Casimir inequalities for the spin-(3/2, ½, 3/2) Heisenberg chain of linked triangles

Each cell n ∈ ℤ has spins aₙ, bₙ and cₙ of lengths 3/2, ½ and 3/2 (ħ = 1), and

H = Σₙ [−aₙ·bₙ − bₙ·cₙ − aₙ·cₙ + cₙ·aₙ₊₁].

Bound the ground-state energy per cell, e, in exact rationals by adding angular momenta.

Bounds and percentage ranges are rounded outwards (lower ends down, upper ends up). The gap and percentages come from the printed bounds.

Averaged over n, let x = ⟨aₙ·bₙ + bₙ·cₙ⟩/2, y = ⟨aₙ·cₙ⟩ and z = ⟨cₙ·aₙ₊₁⟩, so that e = −2x − y + z. A block here is two groups of spins, with one coupling inside each and one between them. The pairs in a group of total length A add up to [A(A + 1) − Σs(s + 1)]/2, and groups of lengths A ≥ B have a scalar product in [−B(A + 1), AB]. A block's lowest level, averaged over its images under the lattice's symmetries, is a linear inequality on the means, and a linear program combines these.

Single bonds give x ≤ 3/4, y ≤ 9/4 and z ≥ −15/4, so e ≥ −3/2 − 9/4 − 15/4 = −15/2 = −7.5. Such blocks of three, four, five or six gain nothing in x, y and z alone.

All two-group blocks of up to six among seven consecutive spins (ordered a₁, b₁, c₁, a₂, …), with 12 unknowns, stay at −15/2.

From above, take products of blocks in which two groups at full length are coupled to their least total spin. The projection theorem gives the moments, and a bond between blocks has their product. Periods of 1, 2 and 3 cells were searched.
- Single spins, repeated every two cells: point a₁, b₁, c₁ up and a₂, b₂, c₂ down. Then x = 3/4, y = 9/4 and z = −9/4, so e ≤ −6.
- Pairs: nothing lower was found.
- Up to five spins: nothing lower was found.

Numerically, weighted clusters of 8 spins certify e ≥ −6.654 (0.2 s for the best cluster tried), and a matrix-product state of bond dimension 32 certifies e ≤ −6.552 (2 s). The gap between the rational bounds −15/2 and −6 is 1.50, about 23% of |e| ≈ 6.552. By the numerical bounds, the rational lower bound's own error is 56 to 64% of that gap.

The matrix-product state has x = 0.729, y = 2.076 and z = −3.018 (uncertified). Its excess over −15/2 is the sum of each inequality's slack times its multiplier:

inequality | slack | multiplier | product
x ≤ 3/4 | 0.021 | 2 | 0.042
y ≤ 9/4 | 0.174 | 1 | 0.174
z ≥ −15/4 | 0.732 | 1 | 0.732

These products, from the rounded means, add up to 0.948.